Carrying a lower bound's operators from one geometry to the next: H₄⁻ as a regular tetrahedron with edges of 0.75 Å

H₄⁻, as a regular tetrahedron with edges of 0.75 Å. We keep all 5 electrons, in 4 localized ROHF/6-31G orbitals of the doublet. Filled in the mean field: 1 = σ(H1–H3), 2 = σ(H2–H4). Half filled: 3 = s(H1) − s(H2) − s(H3) + s(H4). Empty: 4 = s(H1) + s(H2) − s(H3) − s(H4).

Let a_p and b_p remove an up and a down electron from orbital p, and E_pq = a_p†a_q + b_p†b_q. Then H = Σ h_pq E_pq + ½ Σ (pq|rs) (E_pq E_rs − δ_qr E_ps) is defined by these rounded integrals, with h_pq = h_qp and (pq|rs) = (qp|rs) = (rs|pq). Any others are set to zero. That can drop small repulsion integrals, apart from their mean field, which we add to h. With that and the rounding, this H is only a model of the active space. Energies are in millihartree.
h11 = −2158, h22 = −2158, h33 = −1460, h44 = −1654, h12 = −699
(11|11) = 583, (11|22) = 452, (11|33) = 415, (11|44) = 527, (22|22) = 583, (22|33) = 415, (22|44) = 527, (33|33) = 396, (33|44) = 427, (44|44) = 575
(12|12) = 53, (13|13) = 50, (14|14) = 85, (23|23) = 50, (24|24) = 85, (34|34) = 43
(11|12) = 87, (11|34) = 40, (22|12) = 87, (22|34) = −40, (33|12) = 51, (44|12) = 99
(13|14) = 41, (13|23) = 15, (14|24) = 42, (23|24) = −41

E₀ is the lowest energy of this finite-basis H for 5 electrons with total spin 1/2. ⟨H⟩ is linear in the moments γ_pq = ⟨E_pq⟩ and Γ(pq|rs) = ⟨E_pq E_rs⟩ − δ_qr γ_ps, the spin-free one- and two-electron reduced density matrices (RDMs). As H is real, we can take the state to be real, with γ_pq = γ_qp and Γ(pq|rs) = Γ(rs|pq) = Γ(qp|sr). Minimizing ⟨H⟩ over all values of the moments that meet a chosen set of necessary conditions is a semidefinite program, and gives a lower bound (the variational 2-RDM method, or bootstrap).

Our operators are the excitations E_pq, the triplet excitations M_pq = √6 b_p†a_q, the singlet pairs S_pq = b_q a_p + b_p a_q, the triplet pairs T_pq = √6 a_q a_p, the hole pairs S† and T†, and c_p = √2 a_p and c†. The square roots only clear fractions. Averaging a state over all directions of its spin leaves γ and Γ unchanged, so we always do so, for trial states too. Then γ and Γ determine the averages of our operators' products, through ⟨a_p†a_q⟩ = γ_pq/2, ⟨a_p†b_r†b_s a_q⟩ = [2Γ(pq|rs) + Γ(ps|rq)]/6 and ⟨a_p†a_r†a_s a_q⟩ = [Γ(pq|rs) − Γ(ps|rq)]/6, and the same with a and b exchanged.

The N-representability conditions that we impose are:
- Sum rules, two for the number of electrons and one for the total spin: Σ γ_pp = 5, Σ_r Γ(pq|rr) = 4γ_pq and Σ Γ(pq|qp) = −4.
- The square O†O has ⟨O†O⟩ ≥ 0 for every real combination O of the operators in a chosen basis, so that their moment matrix ⟨A†B⟩ is positive semidefinite. It has a block for each type of operator, and the constant 1 counts as type E. Complete blocks give the P (S, T), Q (S†, T†) and G (E, M) conditions.

For a cubic operator O, the three-body terms cancel in the anticommutator {O†, O} = O†O + OO†, which we take as its square. So ⟨{O†, O}⟩ ≥ 0 is one more condition on the same moments (Erdahl). Cubic operators in the basis get blocks of their own, with entries ⟨{A†, B}⟩. The blocks Ec and Ma hold the products E_pq c_r (spin 1/2) and M_pq a_r (spin 3/2), and if complete they give the T2 condition. Sc and Ta hold S_pq c_r (spin 1/2) and T_pq a_r (spin 3/2), and give T1. Not all are independent, as S_pq c_r + S_qr c_p + S_rp c_q = 0.

This H is small enough to diagonalize, so we do that first. To make a trial state, we take the main kets of the exact lowest state, and optimize and round their amplitudes. This trial state, which we don't normalize, gives an upper bound. In its kets, pq creates the singlet pair a_p†b_q† + a_q†b_p†, pp creates a_p†b_p†, and a lone p creates a_p†.
ψ = 200|11 22 3⟩ − 15|11 44 3⟩ − 15|22 44 3⟩ − 8|11 33 4⟩ + 8|22 33 4⟩ − 3|12 44 3⟩
Its energy is U ≈ −5678.787, and its correlation energy, counted from its first ket, is 14.8. The orbitals hold 1.99, 1.99, 1.00 and 0.03 electrons, each rounded separately. By the gap we mean U minus the lower bound, and by a gain or loss a rise or fall of the lower bound. We also use E₀ to judge our progress and decide when to stop.

We start with every linear and quadratic operator in the basis. The bound is then −5682.78.

At each step we look for single operators or small groups that would rule out the current minimizer, and shortlist them, mainly by cheap estimates that use ψ. We try each candidate by solving again, and keep the one that raises the bound most per operator. Those that we show or work through are picked afterwards: the winner, and a sample that favours large gains and violations. Choices are made before rounding, and ties or very near ties are broken arbitrarily. Gains, losses and computed bounds follow from the rounded gaps, so a very small gain or loss shows as zero. Moments, matrix entries, weights and other diagnostics are each rounded from unrounded values, so they can disagree in the last digits, or show as zero when small. Numbers are computed in floating point unless they are called proved. Proved bounds are rounded outwards, and the windows between them come from the printed numbers, as do percentages. By the minimizer we mean the optimal moments, taken near their analytic centre if they aren't unique.

In tables, O combines the new operators, and perhaps some already in the basis, so that its square has a negative average at the minimizer.

Step 1, showing only what we keep:
step | gap | add | O | ⟨{O†, O}⟩ | in ψ | gain
1 | 3.99 | M13a4, M41a4 | M41a4 − 0.1 M13a4 | −0.014 | 0.016 | 0.30

The dual solution is a certificate: it writes ⟨H⟩ as the bound plus nonnegative terms, such as weighted squares. A term's slack is its value in ψ, so the slacks add up to the gap and show where the bound, or ψ, falls short. In a tight certificate, an operator's square can therefore have a large weight only if the operator nearly annihilates ψ. A certificate's split into squares isn't unique, so squares that we quote in different places can come from different splits.

Step 2. The gap is 3.69. We try 22 candidates, and show 7.
Terms with most slack, taking at most one from each block: the square of T24† + T14† − 0.06 T23† + … with weight 99 has 0.8; the square of M24 + 0.91 M14 − 0.12 M13 + 0.08 M32 + … with weight 91 has 0.7; the square of S24† + 0.96 S14† − 0.24 S13† + … with weight 87 has 0.43.
Gains from some candidates: E42c2, E43c4 and E44c3 → 0.19; M23a4 → 0.02; M23a4, M31a4 and M42a4 → 0.38; M23a4 and M42a4 → 0.25; M31a4 → 0.11; M31a4 and M42a4 → 0.24; S14c2 → 0.09.
A larger group can help where its members can't. So when progress is slow, we may also add many of a block's operators at once, and repeatedly drop those that the certificate needs least. Of the groups along the way that are small enough for one step (never over 14) and keep over 15% of the gain that the pruning starts with, we take the one that gains most per operator. Blocks that are hardly violated or lack fewer than four operators are left out. A dash means that the operators added gain too little to be worth pruning, or that pruning left no such group.
block | lowest eigenvalue if complete | missing operators | gain from all | group left by pruning | its gain | per operator
Ec | −0.027 | 64 | 2.69 | E12c4, E14c1, E14c2, E21c4, E33c4, E41c1, E41c2, E42c1, E42c2, E43c3, E43c4, E44c3, E44c4 | 1.24 | 0.10
Ma | −0.021 | 22 | 1.26 | M11a3, M11a4, M12a3, M12a4, M21a3, M21a4, M22a3, M22a4, M31a2, M41a2, M42a4 | 0.78 | 0.071
Sc | −0.041 | 24 | 1.88 | S11c2, S14c2, S22c1, S24c3, S33c1, S33c2, S34c1, S34c2, S44c1, S44c2 | 1.59 | 0.16
We keep S11c2, S14c2, S22c1, S24c3, S33c1, S33c2, S34c1, S34c2, S44c1 and S44c2.

Steps 3 and 4, showing only what we keep:
step | gap | add | O | ⟨{O†, O}⟩ | in ψ | gain
3 | 2.096 | M31a4, M42a4 | M41a4 + M42a4 − 0.2 M31a4 | −0.014 | 0.017 | 0.363
4 | 1.733 | M23a4 | M42a4 + 0.8 M41a4 − 0.1 M31a4 + 0.07 M23a4 − 0.05 M13a4 | −0.0069 | 0.011 | 0.149

With 15 operators added, the gap is 1.584. We stop here, because the gap is small enough. Complete blocks would leave 0.829. We try removing each cubic operator in turn, but drop none.

The sum-of-squares certificate for the conditions that we chose, rounded to rational numbers and verified in exact arithmetic, proves E₀ ≥ −5680.371. These are some of its main squares:
weight | operator | slack
114 | E24 + 0.89 E14 − 0.06 E32 − 0.06 E23 + … | 0.14
111 | M14 + 0.99 M24 + 0.08 M23 + 0.06 M32 + … | 0.32
24 | M41a4 + 0.87 M42a4 − 0.13 M31a4 − 0.06 M13a4 + … | 0.22
22 | S44c1 + 0.97 S44c2 + 0.57 S34c2 − 0.55 S34c1 + … | 0.15
Since M31a4 takes an electron from the nearly empty orbital 4, and its adjoint puts an electron into the nearly full σ(H1–H3), both nearly annihilate ψ, and its square averages to only 0.022 there.
Since S44c1 takes an electron from the nearly empty orbital 4, and its adjoint puts an electron into the nearly full σ(H1–H3), both nearly annihilate ψ, and its square averages to only 0.046 there.

With the trial state, we have proved −5680.371 ≤ E₀ ≤ −5678.787, a window of 1.584, or 11% of ψ's correlation energy. Our earlier diagonalization gave E₀ ≈ −5678.804, so the lower bound is off by 1.567 and the upper by 0.017.

The next geometry: H₄⁻ as a regular tetrahedron with edges of 1.40 Å. We number each geometry's orbitals to match the last as well as we can, by their names, integrals and mean-field density, and carry each operator over by those numbers. H now has these integrals:
h11 = −1567, h22 = −1567, h33 = −1327, h44 = −1389, h12 = −244
(11|11) = 483, (11|22) = 313, (11|33) = 371, (11|44) = 412, (22|22) = 483, (22|33) = 371, (22|44) = 412, (33|33) = 366, (33|44) = 388, (44|44) = 447
(12|12) = 9, (13|13) = 74, (14|14) = 90, (23|23) = 74, (24|24) = 90, (34|34) = 78
(11|12) = 21, (11|34) = 74, (22|12) = 21, (22|34) = −74, (33|12) = 19, (44|12) = 26
(13|14) = 73, (13|23) = 11, (14|24) = 13, (23|24) = −73

As before, we first diagonalize H and make a trial state:
ψ = 100|11 33 2⟩ − 100|22 33 1⟩ − 37|11 44 2⟩ + 37|22 44 1⟩ + 15|11 23 4⟩ + 15|13 22 4⟩ + 9|33 44 1⟩ − 9|33 44 2⟩ − 3|11 24 3⟩ − 3|14 22 3⟩
Its energy is U ≈ −4121.869, and its correlation energy, counted from the determinant of its most occupied natural orbitals, is 62. The orbitals hold 1.49, 1.49, 1.73 and 0.29 electrons.

With the same 15 cubic operators, the bound is −4133.03 and the gap is 11.16. This is what removing some of them would lose, for the last H and for this one:
operator | loss before | loss now
M13a4 | 0.206 | 0.09
M31a4 | 0.195 | 0.22
S11c2 | 1.330 | 3.73
S14c2 | 0.037 | 0.00
S24c3 | 0.058 | 3.31
S33c1 | 0.525 | 3.70
S34c1 | 0.813 | 2.62
S34c2 | 0.341 | 1.87
S44c1 | 1.53 | 4.21
S44c2 | 1.48 | 3.49

If a square averages to −v at the minimizer, forcing it up to zero should raise the bound by about kv²/2, where k is its stiffness. A new operator often gains more than that, since it allows other squares too. One extra solve gives the stiffness of every square: 1/k = gᵀ(∇²Φ)⁻¹g, where g is the gradient of that average with respect to the independent moments, and Φ = −μ Σ log det is the interior-point solver's barrier, summed over the blocks and scalar inequalities, at the central path's point with μ = gap/200.

Step 1. The gap is 11.16. We try 18 candidates, and show 9.
Slack in each block or other part of the certificate, leaving out any that rounds to zero: E 1.0, M 0.8, S 0.3, S† 2.3, T† 4.0, Ma 0.6, Sc 2.2.
(a) The minimizer has Γ(11|33) = 2.22 (2.57 in ψ) and γ12 = 0.32 (0.45 in ψ; coefficient −488 in ⟨H⟩, counting every term with this moment). For A = S13c4, B = S24c3 and C = S34c1,
⟨{A†, A}⟩ = 4 − 2γ11 − 2γ33 − 2γ44 + 2Γ(11|33) + Γ(11|44) + 2Γ(13|31) + Γ(33|44) = 0.10
⟨{A†, B}⟩ = γ12 − Γ(12|33) − Γ(12|44) − Γ(13|32) − Γ(14|42) = −0.15, ⟨{B†, B}⟩ = 4 − 2γ22 − 2γ33 − 2γ44 + Γ(22|33) + 2Γ(22|44) + 2Γ(24|42) + Γ(33|44) = 0.07
⟨{A†, C}⟩ = −2 + γ11 + γ33 + γ44 − Γ(11|33) − Γ(13|31) + Γ(14|41) − Γ(33|44) − Γ(34|43) = −0.12, ⟨{B†, C}⟩ = γ12 − Γ(12|44) + Γ(13|32) − Γ(14|42) = −0.02, ⟨{C†, C}⟩ = 4 − 2γ11 − 2γ33 − 2γ44 + Γ(11|33) + Γ(11|44) + 2Γ(33|44) + 2Γ(34|43) = 0.13
So O = A + 0.9B + 0.6C has ⟨{O†, O}⟩ = −0.23, against 0.10 in ψ.
Adding S13c4 would give the enlarged matrix the lowest eigenvalue −0.14, whose eigenvector's square has stiffness 370, which suggests a gain of 3.6. It gains 3.72.
(b) The minimizer has γ22 = 1.63 (1.49 in ψ) and γ11 = 1.60 (1.49 in ψ). For A = S14c2 and B = S22c4,
⟨{A†, A}⟩ = 4 − 2γ11 − 2γ22 − 2γ44 + Γ(11|22) + 2Γ(11|44) + 2Γ(14|41) + Γ(22|44) = 0.039
⟨{A†, B}⟩ = 2γ12 − 2Γ(12|22) − 2Γ(12|44) − 2Γ(14|42) = −0.187, ⟨{B†, B}⟩ = 8 − 8γ22 − 4γ44 + 4Γ(22|22) + 4Γ(22|44) = 0.63
So O = A + 0.3B has ⟨{O†, O}⟩ = −0.017, against 0.27 in ψ.
Adding S22c4 would give eigenvalue −0.016 and stiffness 210, so we expect 0.03. It gains 0.03.
Gains from other candidates: E13c4, E41c4 and E44c1 → 0.73; E41c4, E42c4 and E44c1 → 0.70; M11a2 → 0.30; M21a2 → 0.20; M21a2 and M32a4 → 0.41; M42a3 → 0.04; S14c3 → 3.72.
We keep S13c4. The new certificate has S13c4 in the square of S13c4 + 0.99 S34c1 + 0.96 S24c3 + 0.58 S44c2 + …, with weight 12, and its cross terms with S13c4 supply 24 of the coefficient 90 of Γ(14|41) in ⟨H⟩.

With 1 operator added, the gap is 7.44. We stop here, because the gap is small enough. Complete blocks would leave 4.69. We try removing each cubic operator in turn, and drop M23a4 and S14c2, which add little. The gap is then 7.54.

The sum-of-squares certificate for the conditions that we chose, rounded to rational numbers and verified in exact arithmetic, proves E₀ ≥ −4129.41. These are some of its main squares:
weight | operator | slack
109 | S24† + 0.85 S14† − 0.62 S23† + 0.3 S13† | 0.2
20 | T24† + T14† + 0.05 T23† + … | 1.9
25 | S34c1 + 0.51 S13c4 − 0.48 S34c2 + 0.45 S24c3 + … | 0.6
7.3 | S44c2 + 0.99 S44c1 + 0.95 S13c4 + 0.89 S24c3 + … | 1.3
The operator S24† + S14† puts an electron into the combination of orbitals φ2 + φ1 (where φ_p is orbital p), which already holds 1.94 electrons. So its square averages to only 0.073 in ψ, against 0.43 for S24† alone.
The operator T24† + T14† puts an electron into the combination of orbitals φ2 + φ1, which already holds 1.94 electrons. So its square averages to only 0.11 in ψ, against 1.3 for T24† alone.

With the trial state, we have proved −4129.41 ≤ E₀ ≤ −4121.86, a window of 7.55, or 12% of ψ's correlation energy. Our earlier diagonalization gave E₀ ≈ −4121.89, so the lower bound is off by 7.52 and the upper by 0.03.

The next geometry: H₄⁻ as a regular tetrahedron with edges of 2.10 Å. H now has these integrals:
h11 = −1263, h22 = −1263, h33 = −1165, h44 = −1182, h12 = −102
(11|11) = 415, (11|22) = 244, (11|33) = 323, (11|44) = 342, (22|22) = 415, (22|33) = 323, (22|44) = 342, (33|33) = 323, (33|44) = 339, (44|44) = 366
(12|12) = 3, (13|13) = 86, (14|14) = 96, (23|23) = 86, (24|24) = 96, (34|34) = 100
(11|12) = 7, (11|34) = 90, (22|12) = 7, (22|34) = −90, (33|12) = 5, (44|12) = 5
(13|14) = 89, (14|24) = −2, (23|24) = −89

As before, we first diagonalize H and make a trial state:
ψ = 20|11 22 3⟩ − 7|11 44 3⟩ − 7|22 44 3⟩ − 6|11 33 4⟩ + 6|22 33 4⟩ − 5|12 44 3⟩ − |14 33 2⟩ + |24 33 1⟩
Its energy is U ≈ −3418.655. The orbitals hold 1.64, 1.64, 1.12 and 0.60 electrons.

With the same 14 cubic operators, the bound is −3427.92 and the gap is 9.26. This is what removing some of them would lose, for the last H and for this one:
operator | loss before | loss now
M31a4 | 0.30 | 0.15
M42a4 | 0.27 | 0.16
S22c1 | 4.86 | 5.14
S33c1 | 2.98 | 1.70
S34c1 | 3.73 | 4.06
S44c1 | 4.46 | 3.43

Step 1. The gap is 9.26. We try 16 candidates, and show 9.
Terms with most slack: the square of S13c4 + 0.95 S24c3 + 0.81 S44c2 + 0.77 S44c1 + … with weight 6.3 has 3.4; the square of T24† + 0.98 T14† + 0.1 T13† + 0.08 T23† with weight 7.8 has 1.7; the square of M24 + 0.99 M14 + 0.23 M32 + 0.22 M23 + … with weight 14 has 1.6.
(a) The minimizer has Γ(12|22) = 0.25 (0.11 in ψ; coefficient 14 in ⟨H⟩) and Γ(11|12) = 0.25 (0.11 in ψ; coefficient 14 in ⟨H⟩). For A = M11a2, B = M21a2, C = M32a3 and D = M42a3,
⟨{A†, A}⟩ = 3γ11 − 3Γ(11|11) − Γ(11|22) − 2Γ(12|21) = 0.669
⟨{A†, B}⟩ = 3γ12 − 3Γ(11|12) − 3Γ(12|22) = −0.647, ⟨{B†, B}⟩ = 3γ22 − Γ(11|22) − 2Γ(12|21) − 3Γ(22|22) = 0.654
⟨{A†, C}⟩ = Γ(11|33) + 2Γ(13|31) = 0.04, ⟨{B†, C}⟩ = Γ(12|33) + 2Γ(13|32) = 0.18, ⟨{C†, C}⟩ = 3γ33 − Γ(22|33) − 2Γ(23|32) − 3Γ(33|33) = 1.62
⟨{A†, D}⟩ = Γ(11|34) + 2Γ(13|41) = −0.25, ⟨{B†, D}⟩ = Γ(12|43) + 2Γ(13|42) = −0.07, ⟨{C†, D}⟩ = 3γ34 − 2Γ(22|34) − Γ(23|42) − 3Γ(33|34) = −0.25, ⟨{D†, D}⟩ = 3γ44 + Γ(22|33) − 2Γ(22|44) − Γ(23|32) − Γ(24|42) − 2Γ(33|44) − Γ(34|43) = 2.92
So O = A + B − 0.1C + 0.1D has ⟨{O†, O}⟩ = −0.029, against 0.14 in ψ.
Adding M11a2, M21a2, M32a3 and M42a3 would give eigenvalue −0.087 and stiffness 280, so we expect 1.1. They gain 0.89.
(b) The minimizer has Γ(12|22) = 0.25 (0.11 in ψ; coefficient 14 in ⟨H⟩) and Γ(11|12) = 0.25 (0.11 in ψ; coefficient 14 in ⟨H⟩). For A = M11a2, B = M21a2 and C = M41a4,
⟨{A†, A}⟩ = 3γ11 − 3Γ(11|11) − Γ(11|22) − 2Γ(12|21) = 0.67
⟨{A†, B}⟩ = 3γ12 − 3Γ(11|12) − 3Γ(12|22) = −0.647, ⟨{B†, B}⟩ = 3γ22 − Γ(11|22) − 2Γ(12|21) − 3Γ(22|22) = 0.65
⟨{A†, C}⟩ = −Γ(12|44) − 2Γ(14|42) = −0.12, ⟨{B†, C}⟩ = −Γ(22|44) − 2Γ(24|42) = −0.06, ⟨{C†, C}⟩ = 3γ44 − Γ(11|44) − 2Γ(14|41) − 3Γ(44|44) = 0.24
So O = A + B + 0.6C has ⟨{O†, O}⟩ = −0.10, against 0.043 in ψ.
Adding M11a2 and M21a2 would give eigenvalue −0.062 and stiffness 190, so we expect 0.37. They gain 0.29, and separately they gain 0.04 and 0.03.
Gains from other candidates: M11a2 → 0.04; M11a2, M21a2 and M42a3 → 0.61; M21a2 and M32a4 → 0.08; M23a4 → 0.05; M31a3 → 0.03; M32a4 → 0.04; S11c3, S11c4, S22c3 and S33c4 → 0.03.
We keep M11a2, M21a2, M32a3 and M42a3. The new certificate has M32a3 in the square of M21a2 + 0.99 M11a2 + 0.57 M41a4 − 0.19 M32a3 + …, with weight 6.7.

With 4 operators added, the gap is 8.37. We stop here, because the gap is small enough. Complete blocks would leave 5.87. We try removing each cubic operator in turn, and drop M13a4 and M41a4, which add little. The gap is then 8.48.

The sum-of-squares certificate for the conditions that we chose, rounded to rational numbers and verified in exact arithmetic, proves E₀ ≥ −3427.14. These are some of its main squares:
weight | operator | slack
58 | S11† + 0.67 S34† + 0.33 S12† + 0.32 S33† + … | 0.3
21 | S34c1 + 0.5 S13c4 + 0.46 S24c3 − 0.44 S34c2 + … | 0.5
5.1 | S44c2 + 0.97 S44c1 + 0.59 S33c2 + 0.58 S22c1 + … | 2.3
4.3 | S34c2 + 0.83 S24c3 + 0.83 S13c4 + 0.11 S33c1 + … | 0.7
To see why S44c2 and S22c1 go together, note that S44c2|12 44 3⟩ = S22c1|11 22 3⟩. These kets have amplitudes −5 and 20 in ψ, so they cancel in S44c2 + 0.25 S22c1. Its square averages to 0.63 in ψ, against 0.95 for S44c2 alone.

With the trial state, we have proved −3427.14 ≤ E₀ ≤ −3418.65, a window of 8.49. Our earlier diagonalization gave E₀ ≈ −3418.70, so the lower bound is off by 8.44 and the upper by 0.05.

Here is a summary, with the gap that each H has if we give it the final basis, or complete blocks:
edge in Å | gap at first | added | dropped | kept | gap then | with the final basis | with complete blocks
0.75 | 3.99 | 15 | 0 | 15 | 1.584 | 2.173 | 0.829
1.4 | 11.16 | 1 | 2 | 14 | 7.54 | 7.47 | 4.69
2.1 | 9.26 | 4 | 2 | 16 | 8.48 | 8.48 | 5.87